Moment bounds for a dimer of corner-sharing t₂g ions with four electrons

The cluster has six orbitals and four electrons, with model parameters in eV:
- ion A: orbitals xz, yz and xy at ε = 0; U = 2, J = 0.3
- ion B: orbitals xz, yz and xy at ε = −2; U = 2, J = 0.3
Each atom has Σ εᵢnᵢ + U Σ nᵢ↑nᵢ↓, plus Kanamori's (U − 5J/2)nᵢnⱼ − 2J Sᵢ·Sⱼ + J(c†ᵢ↑c†ᵢ↓cⱼ↓cⱼ↑ + h.c.) for each pair of its orbitals. The hopping −t Σσ (c†ᵢσ cⱼσ + h.c.) has t = 0.3 for A(xz)–B(xz) and A(yz)–B(yz).

E(S) is this finite model's lowest energy with total spin S, measured from −2.7 eV, the rounded minimum without hopping. Do high-degree operators on single atoms or bilinears between atoms give the better lower bound?

Bounds are rounded outwards (lower ones down, upper ones up). Gaps and percentages come from the printed numbers.

Writing n(s) for n electrons with spin s, the interacting atoms have these lowest energies at and near their fillings:
- A: 0(0) at 0; 1(1/2) at 0; 2(0) at 1.7; 2(1) at 1.1
- B: 2(0) at −2.3; 2(1) at −2.9; 3(1/2) at −1.8; 3(3/2) at −2.7; 4(0) at 0.7; 4(1) at 0.1

Without hopping, a lowest state has 1(1/2) on A and 3(3/2) on B, at −2.7. With it, numerical eigenvectors give E(0) ≤ 0.3013, E(1) ≤ −0.1895 and E(2) ≤ −0.1745. For certified lower bounds we minimize ⟨H⟩ over symmetric moments that make ⟨X†Y⟩ positive semidefinite for X and Y in one list for the whole cluster, in a state annihilated by Σnᵢ − 4, by the total Sᶻ − S and S⁺, and by operators that lead to an impossible sector. The list always has 1, c, c† and the bilinears within each atom.

One route adds the bilinears between atoms, which gives the D, Q and G conditions. The other makes each interacting atom's density matrix positive, and adds the spin-½ parts of its cubic operators c†cc and quintic ones c†c†ccc, with adjoints, in which just one orbital, a hopping one, appears an odd number of times. For example, with A's orbitals numbered in order, the commutator of c₁↑ with that atom's energy is 2n₁↓c₁↑ + 1.1n₂↑c₁↑ + 1.4n₂↓c₁↑ − 0.3S⁻₂c₁↓ + 0.3c†₁↓c₂↓c₂↑ + 1.1n₃↑c₁↑ + 1.4n₃↓c₁↑ − 0.3S⁻₃c₁↓ + 0.3c†₁↓c₃↓c₃↑. Spin dressing adds Sᶻc↑ + S⁻c↓, with an ion's spin and another atom's hopping electron.

constraints | moments for each S | seconds | E(1) ≥ | E(2) ≥ | gap/|E(1)|
atomic density matrices | 156, 156 | 0.3 | −0.639 | −0.1817 | 237%
those + cubic | 282, 282 | 0.8 | −0.303 | −0.1746 | 60%
those + cubic + quintic | 1612, 1612 | 46 | −0.2704 | −0.1746 | 43%
DQG | 116, 116 | 0.3 | −0.2271 | −0.1746 | 20%
DQG + atomic density matrices | 192, 192 | 0.3 | −0.2231 | −0.1746 | 18%
both routes | 1620, 1620 | 54 | −0.1970 | −0.1746 | 4.0%
both + spin dressing | 1778, 1778 | 68 | −0.1949 | −0.1746 | 2.8%

For the triplet, which hopping takes down to −0.190 eV, the atomic route leaves 2.2 times the gap that DQG does. The trial states put the quintet 15 meV above the triplet, and the table proves at least 14.9 meV. These are some uncertified optimal moments for S = 1, each rounded on its own, where a hop is Σσ (c†c + h.c.).

mean of | first row | with cubic | DQG | last row | trial state, symmetrized
electrons in A(xz) | 0.498 | 0.576 | 0.572 | 0.544 | 0.540
electrons in A(xy) | 0.005 | 0.002 | 0.014 | 0.001 | 0.001
electrons in B(xz) | 1.000 | 0.923 | 0.923 | 0.956 | 0.959
electrons in B(xy) | 1.000 | 1.000 | 0.995 | 1.000 | 1.000
spin squared on A | 0.750 | 0.873 | 0.836 | 0.752 | 0.745
spin squared on B | 3.551 | 3.311 | 3.338 | 3.466 | 3.498
hop A(xz)–B(xz) | 1.164 | 0.914 | 0.695 | 0.661 | 0.636
spin product of A and B | −1.151 | −1.092 | −1.087 | −1.109 | −1.121

Scaling every hopping changes the comparison as follows, leaving out S = 2 (within 1 meV throughout).

S | factor | E(S) ≤ | with cubic | gap | DQG | gap
1 | 0.25 | −0.0116 | −0.0194 | 67% | −0.0215 | 85%
1 | 0.5 | −0.0468 | −0.0797 | 70% | −0.0635 | 36%
1 | 2 | −0.7299 | −0.949 | 30% | −0.7715 | 5.7%
1 | 4 | −2.2626 | −2.480 | 9.6% | −2.2859 | 1.0%